A quantum dot of 13 unit cubes in three layers

Layer 1:
· · · ·
· A · ·
B C · ·

Layer 2:
· · · ·
D E · ·
F G · ·

Layer 3:
· H · ·
· I J ·
· K L M

Layers are stacked along z, with x to the right and y up the page. Bound the lowest eigenvalue λ of the continuum −∇² in the union of A to M, with ψ = 0 on its surface. Then bound the probabilities of some well-occupied cubes.

Bounds, including those on probabilities, are rounded outwards (lower ones down, upper ones up). Gaps and the probabilities' ranges come from the printed bounds.

Enlarging the dot lowers λ, so the enclosing 4×3×3 box gives λ ≥ π²(1/16 + 1/9 + 1/9) ≥ 2.810. The ball of the same volume 13, with a radius just under 1.4587, lies lower too (Faber–Krahn), so λ ≥ π²/1.4587² ≥ 4.638. Along a wall-to-wall chord of length ℓ, the kinetic energy is at least π²/ℓ² per unit probability. Summed over the axis-parallel chords through a point, 1/ℓ² is 1/9 + 1/9 + 1/9 = 1/3 in K; 1/9 + 1/9 + 1/4 = 17/36 in I; 1/9 + 1/4 + 1/4 = 11/18 in C, E and G; 1/4 + 1/4 + 1/4 = 3/4 in F; 1/9 + 1/4 + 1 = 49/36 in A and L; 1/4 + 1/4 + 1 = 3/2 in B, D and J; and no less in H and M. So λ ≥ π²/3 ≥ 3.289.

A plane section, which costs at least its own lowest level (certified separately), can replace two of the chords. Each cube then pays for its section and for the chord normal to it.

normal | sections and their lower bounds | a cheapest cube | λ ≥
x | ACEGHIK 3.47; BDF 9.58; JL 12.33; M 19.73 | K: 3.47 + π²/9 | 4.56
y | BCFGKLM 4.66; ADEIJ 7.68; H 19.73 | K: 4.66 + π²/9 | 5.75
z | HIJKLM 4.48; DEFG 4.93; ABC 9.58 | I: 4.48 + π²/9 | 5.57

The inscribed 1×2×3 box ACEGIK gives λ ≤ 49π²/36 ≤ 13.44. A better trial state mixes the normalized ground states of four boxes, each extended by zero: u₁ on ACEGIK (1×2×3, level 13.44), u₂ on BCFG (2×1×2, level 14.81), u₃ on DEFG (2×2×1, level 14.81) and u₄ on IJKL (2×2×1, level 14.81). Where they overlap, (∫uᵢuⱼ, ∫∇uᵢ·∇uⱼ) is (0.291, 1.77) for u₁u₂; (0.429, 2.60) for u₁u₃; (0.214, 1.30) for u₁u₄; (0.360, 2.67) for u₂u₃. These are rounded to the safe side, and ψ = 10u₁ + 6u₂ + 7u₃ + 3u₄ has ∫ψ² ≥ 332.06 and ∫|∇ψ|² ≤ 3614.82, so λ ≤ 10.89.

Hersch's method gives each shared face its own number p, and adds p∫ψ² over that face to the energy on one side and −p∫ψ² on the other, which changes nothing in total. Each cube then separates into intervals with these Robin coefficients at their ends (∞ at walls), and λ is at least the lowest cube's level. The table gives each interval's two coefficients and its ground state, with rounded constants and coordinates measured within the cube, and adds up the exact levels, each rounded down.

cube | x ends: ground state | y | z | level ≥
A | (∞, ∞): sin(πx) | (−0.9, ∞): sin(0.542(1−y)) | (∞, −1.5): sinh(1.29z) | 9.86 + 0.29 − 1.66 = 8.49
B | (∞, −0.8): sin(0.759x) | (∞, ∞): sin(πy) | (∞, −1.6): sinh(1.43z) | 0.57 + 9.86 − 2.04 = 8.39
C | (0.8, ∞): sin(1.96(1−x)) | (∞, 0.9): sin(1.99y) | (∞, −0.8): sin(0.759z) | 3.83 + 3.97 + 0.57 = 8.37
D | (∞, −1.6): sinh(1.43x) | (−0.8, ∞): sin(0.759(1−y)) | (∞, ∞): sin(πz) | −2.04 + 0.57 + 9.86 = 8.39
E | (1.6, ∞): sin(2.20(1−x)) | (−0.2, ∞): sin(1.43(1−y)) | (1.5, 0.4): cos(1.21z − 0.89) | 4.83 + 2.05 + 1.46 = 8.34
F | (∞, −1.1): sinh(0.553x) | (∞, 0.8): sin(1.96y) | (1.6, ∞): sin(2.20(1−z)) | −0.31 + 3.83 + 4.83 = 8.35
G | (1.1, ∞): sin(2.06(1−x)) | (∞, 0.2): sin(1.69y) | (0.8, 0.7): cos(1.15z − 0.61) | 4.24 + 2.85 + 1.32 = 8.41
H | (∞, ∞): sin(πx) | (−3.3, ∞): sinh(3.29(1−y)) | (∞, ∞): sin(πz) | 9.86 − 10.83 + 9.86 = 8.89
I | (∞, 2.1): sin(2.31x) | (0, 3.3): cos(1.22y) | (−0.4, ∞): sin(1.26(1−z)) | 5.33 + 1.48 + 1.59 = 8.40
J | (−2.1, ∞): sinh(2.03(1−x)) | (0.1, ∞): sin(1.63(1−y)) | (∞, ∞): sin(πz) | −4.12 + 2.66 + 9.86 = 8.40
K | (∞, 1.9): sin(2.27x) | (∞, 0): sin(πy/2) | (−0.7, ∞): sin(0.921(1−z)) | 5.14 + 2.46 + 0.84 = 8.44
L | (−1.9, 3.3): sinh(1.88(1−x) + 0.65) | (∞, −0.1): sin(1.50y) | (∞, ∞): sin(πz) | −3.52 + 2.26 + 9.86 = 8.60
M | (−3.3, ∞): sinh(3.29(1−x)) | (∞, ∞): sin(πy) | (∞, ∞): sin(πz) | −10.83 + 9.86 + 9.86 = 8.89

Hence λ ≥ 8.34, set by E, which beats the planes' 5.75. Subdividing tightens this. Each row below uses the optimal p on its grid for the lower bound, and Rayleigh–Ritz with piecewise triquadratic functions for the upper one. Graded parts grow as 1:3:5 from both ends.

parts per side | numbers p | functions | lower | upper | gap/upper | time
1 | 17 | 35 | 8.41 | 9.81 | 14% | 10 ms
2 equal | 224 | 519 | 8.78 | 9.61 | 8.6% | 50 ms
4 equal | 2144 | 5327 | 9.12 | 9.53 | 4.3% | 0.6 s
4 graded | 2144 | 5327 | 9.22 | 9.50 | 2.9% | 0.6 s
6 graded | 7632 | 19415 | 9.34 | 9.48 | 1.5% | 4.1 s

Add a potential ±v where the ground state has probability P. As a trial state it gives λ(±v) ≤ λ ± vP, so with λ ≤ 9.48, Hersch's lower bounds on λ(+v) and λ(−v) confine P.

place | v | λ(+v) ≥ | λ(−v) ≥ | proved range of P | best trial state
G | 5 | 10.37 | 7.36 | 17.8% to 42.4% | 30.5%
E | 5 | 10.07 | 7.65 | 11.8% to 36.6% | 23.0%
F | 5 | 9.63 | 8.34 | 3.0% to 22.8% | 11.3%